Where Temple's bound loses for ¹A₁, ³A₁ and ³B₂ in HeH₄⁴⁺ (centred square, R = 2 bohr)

Two electrons move in the continuum around fixed nuclei: He, H(2), H(3) and H(4) go round a square, at a distance R from H(1) at its centre, where R = 2. In atomic units Ĥ = h₁ + h₂ + 1/r₁₂, with h = −∇²/2 − 1/r_H(1) − 2/r_He − 1/r_H(2) − 1/r_H(3) − 1/r_H(4). Energies omit the nuclear repulsion, 3·1/2 + 2/2 + 2·1/2.8284 + 2·2/2.8284 + 1/4 + 2/4 ≈ 5.371. The point group is C2v, with H(1) at (0, 0, −0.33), He at (0, 0, 1.67), H(2) at (0, 2.00, −0.33) and H(3) at (0, 0, −2.33) and the others placed by symmetry. In each of the sectors ¹A₁ (totally symmetric), ³A₁ and ³B₂ (transforming like y), the levels are E₀ ≤ E₁ ≤ …, with each multiplet counted once. How is a trial function's residual spread over kinetic energy, and what does weighting it gain?

Bounds are rounded outwards (lower ones and ρ down, upper ones up), and gaps and percentages come from the printed numbers. Gaps, w and w·m are rounded up, and shares of ‖r‖² down.

Certified lower bounds on the levels of h include −3.514 (1a₁), −2.815 (2a₁), −2.318 (1b₂), −2.065 (3a₁), −1.921 (4a₁) and −1.659 (2b₂). Their sums bound the levels of Ĥ, as the repulsion is positive. Bazley's projection, 1/r₁₂ ≥ (Q r₁₂ Q)⁻¹ with Q spanned by the pairs of 36 orbitals, restores part of it:

sector | some low configurations without repulsion | Bazley's E₀ ≥ | Bazley's E₁ ≥
¹A₁ | (1a₁)² −7.028, 1a₁ 2a₁ −6.329, (2a₁)² −5.630 | −6.163 | −5.693
³A₁ | 1a₁ 2a₁ −6.329, 1a₁ 3a₁ −5.579, 1a₁ 4a₁ −5.435 | −5.894 | −5.244
³B₂ | 1a₁ 1b₂ −5.832, 1a₁ 2b₂ −5.173, 2a₁ 1b₂ −5.133 | −5.434 | −4.753

For a normalized ψ of K symmetrized correlated Gaussians, λ = ⟨Ĥ⟩ is an upper bound and r = (Ĥ − λ)ψ is the residual. If λ < ρ ≤ E₁, then (Ĥ − E₀)(Ĥ − ρ) ≥ 0, which gives Temple's E₀ ≥ λ − ‖r‖²/(ρ − λ). Even with half its kinetic energy, h is certified to stay above −6.7. So with T the electrons' kinetic energy and any s > 0, Ĥ + c ≥ (T + s)/2 for c = 13.4 + s/2. Dividing the product by Ĥ + c discounts the residual's short wavelengths, and gives the weighted bound E₀ ≥ λ − μ(ρ + c)/(ρ − λ) for a certified μ ≥ 2⟨r|(T + s)⁻¹|r⟩. Both norms are rounded up far enough to cover the rounding of λ.

Both norms come from m(t) = ⟨r|exp(−tT)|r⟩, in which kinetic energies above about 1/t are damped: ‖r‖² = m(0), and μ must be at least 2∫exp(−st)m(t)dt over t > 0. That integrand is convex, so trapezoids overestimate it, and any μ ≥ Σ w·m will do. The weight w is exp(−st) times the lengths of the intervals beside t, with 2/s for the unbounded one. Each sector's first table has m for several bases, and that sum for the largest, all rounded up. Its second compares some smaller bases' gaps with their error, estimated by the height δ of their λ above the best one.

¹A₁ has ρ = −5.693, s = 2 and c = 14.4:

t | m, K = 16 | m, K = 64 | m, K = 256 | w | w·m
0 | 2.16 | 0.512 | 0.0786 | 5.00×10⁻⁶ | 3.93×10⁻⁷
5×10⁻⁶ | not computed | not computed | 0.00916 | 2.00×10⁻⁵ | 1.84×10⁻⁷
2×10⁻⁵ | not computed | not computed | 0.00414 | 9.50×10⁻⁵ | 3.94×10⁻⁷
0.0001 | not computed | 0.0863 | 0.00135 | 0.000480 | 6.48×10⁻⁷
0.0005 | 0.741 | 0.0354 | 0.000430 | 0.00190 | 8.17×10⁻⁷
0.002 | 0.339 | 0.0133 | 0.000157 | 0.00947 | 1.49×10⁻⁶
0.01 | 0.124 | 0.00364 | 4.67×10⁻⁵ | 0.0471 | 2.20×10⁻⁶
0.05 | 0.0289 | 0.000926 | 1.18×10⁻⁵ | 0.172 | 2.03×10⁻⁶
0.2 | 0.00575 | 0.000191 | 1.99×10⁻⁶ | 0.637 | 1.27×10⁻⁶
1 | 0.000554 | 1.35×10⁻⁵ | 1.11×10⁻⁷ | 0.244 | 2.71×10⁻⁸

The sum is at most 9.46×10⁻⁶. With μ = 9.46×10⁻⁶ and λ = −6.119464 the gap is 9.46×10⁻⁶·8.707/0.426464 ≤ 0.000194, against Temple's 0.0786/0.426464 ≤ 0.185. So E₀ ∈ [−6.119658, −6.119464].

K | λ | δ | ‖r‖² | μ | Temple gap/δ | weighted gap/δ
2 | −5.936 | 0.183 | 5.23 | 0.260 | 118 | 51
4 | −6.031 | 0.0885 | 4.32 | 0.144 | 144 | 42
8 | −6.083 | 0.0365 | 3.66 | 0.0667 | 257 | 41
16 | −6.109 | 0.0105 | 2.16 | 0.0204 | 495 | 41
32 | −6.1176 | 0.00186 | 1.07 | 0.00455 | 1355 | 50

³A₁ has ρ = −5.244, s = 5 and c = 15.9:

t | m, K = 16 | m, K = 64 | m, K = 256 | w | w·m
0 | 1.78 | 0.375 | 0.0748 | 5.00×10⁻⁶ | 3.74×10⁻⁷
5×10⁻⁶ | not computed | not computed | 0.00780 | 2.00×10⁻⁵ | 1.56×10⁻⁷
2×10⁻⁵ | not computed | not computed | 0.00351 | 9.50×10⁻⁵ | 3.34×10⁻⁷
0.0001 | not computed | 0.0704 | 0.00109 | 0.000480 | 5.24×10⁻⁷
0.0005 | 0.510 | 0.0298 | 0.000364 | 0.00190 | 6.92×10⁻⁷
0.002 | 0.247 | 0.00975 | 0.000132 | 0.00941 | 1.25×10⁻⁶
0.01 | 0.0962 | 0.00270 | 3.98×10⁻⁵ | 0.0457 | 1.82×10⁻⁶
0.05 | 0.0226 | 0.000674 | 9.97×10⁻⁶ | 0.148 | 1.48×10⁻⁶
0.2 | 0.00423 | 0.000131 | 1.68×10⁻⁶ | 0.203 | 3.42×10⁻⁷

The sum is at most 6.98×10⁻⁶. With μ = 6.98×10⁻⁶ and λ = −5.882937 the gap is 6.98×10⁻⁶·10.656/0.638937 ≤ 0.000117, against Temple's 0.0748/0.638937 ≤ 0.118. So E₀ ∈ [−5.883054, −5.882937].

K | λ | δ | ‖r‖² | μ | Temple gap/δ | weighted gap/δ
1 | −5.487 | 0.396 | 5.37 | 0.441 | 56 | 49
2 | −5.731 | 0.152 | 5.21 | 0.175 | 70 | 25
4 | −5.819 | 0.0639 | 3.74 | 0.0679 | 102 | 20
8 | −5.857 | 0.0259 | 2.58 | 0.0355 | 163 | 24
32 | −5.8814 | 0.00154 | 1.05 | 0.00295 | 1070 | 32

³B₂ has ρ = −4.753, s = 5 and c = 15.9:

t | m, K = 16 | m, K = 64 | m, K = 256 | w | w·m
0 | 1.49 | 0.357 | 0.0562 | 2.00×10⁻⁵ | 1.13×10⁻⁶
2×10⁻⁵ | not computed | not computed | 0.00255 | 0.000100 | 2.55×10⁻⁷
0.0001 | not computed | 0.0425 | 0.000865 | 0.000480 | 4.16×10⁻⁷
0.0005 | 0.365 | 0.0180 | 0.000320 | 0.00190 | 6.08×10⁻⁷
0.002 | 0.137 | 0.00724 | 0.000133 | 0.00941 | 1.26×10⁻⁶
0.01 | 0.0519 | 0.00210 | 4.60×10⁻⁵ | 0.0457 | 2.11×10⁻⁶
0.05 | 0.0164 | 0.000535 | 1.24×10⁻⁵ | 0.148 | 1.84×10⁻⁶
0.2 | 0.00399 | 0.000104 | 2.26×10⁻⁶ | 0.203 | 4.59×10⁻⁷

The sum is at most 8.08×10⁻⁶. With μ = 8.08×10⁻⁶ and λ = −5.422166 the gap is 8.08×10⁻⁶·11.147/0.669166 ≤ 0.000135, against Temple's 0.0562/0.669166 ≤ 0.0840. So E₀ ∈ [−5.422301, −5.422166].

K | λ | δ | ‖r‖² | μ | Temple gap/δ | weighted gap/δ
1 | −5.032 | 0.390 | 4.78 | 0.410 | 44 | 42
2 | −5.284 | 0.138 | 4.82 | 0.168 | 66 | 26
4 | −5.374 | 0.0482 | 3.57 | 0.0600 | 119 | 22
8 | −5.402 | 0.0202 | 2.21 | 0.0251 | 169 | 21
32 | −5.4210 | 0.00117 | 0.796 | 0.00201 | 1018 | 29

At most 2.72 m(t) of ‖r‖² can lie at kinetic energies T < 1/t, so the rest lies higher. That share is shown for the largest basis, using a lower bound on its ‖r‖². The table also gives the factors by which the error and the two norms fall as K grows, and the enclosure's width relative to the ionization energy (the ion's ground energy, from a separate trial function, less this level's upper bound: −3.511 + 6.119 = 2.608 for ¹A₁, −3.511 + 5.882 = 2.371 for ³A₁, −3.511 + 5.422 = 1.911 for ³B₂).

sector | share of ‖r‖² | K | δ falls by | μ by | ‖r‖² by | width | seconds for the largest basis
¹A₁ | 1 − 2.72·0.00414/0.0785 ≥ 85% at T > 50000 | 8 → 32 | 20 | 15 | 3.4 | 0.0074% | 110
³A₁ | 1 − 2.72·0.00780/0.0747 ≥ 71% at T > 200000 | 4 → 32 | 41 | 23 | 3.6 | 0.0049% | 93
³B₂ | 1 − 2.72·0.00255/0.0561 ≥ 87% at T > 50000 | 4 → 32 | 41 | 30 | 4.5 | 0.0071% | 95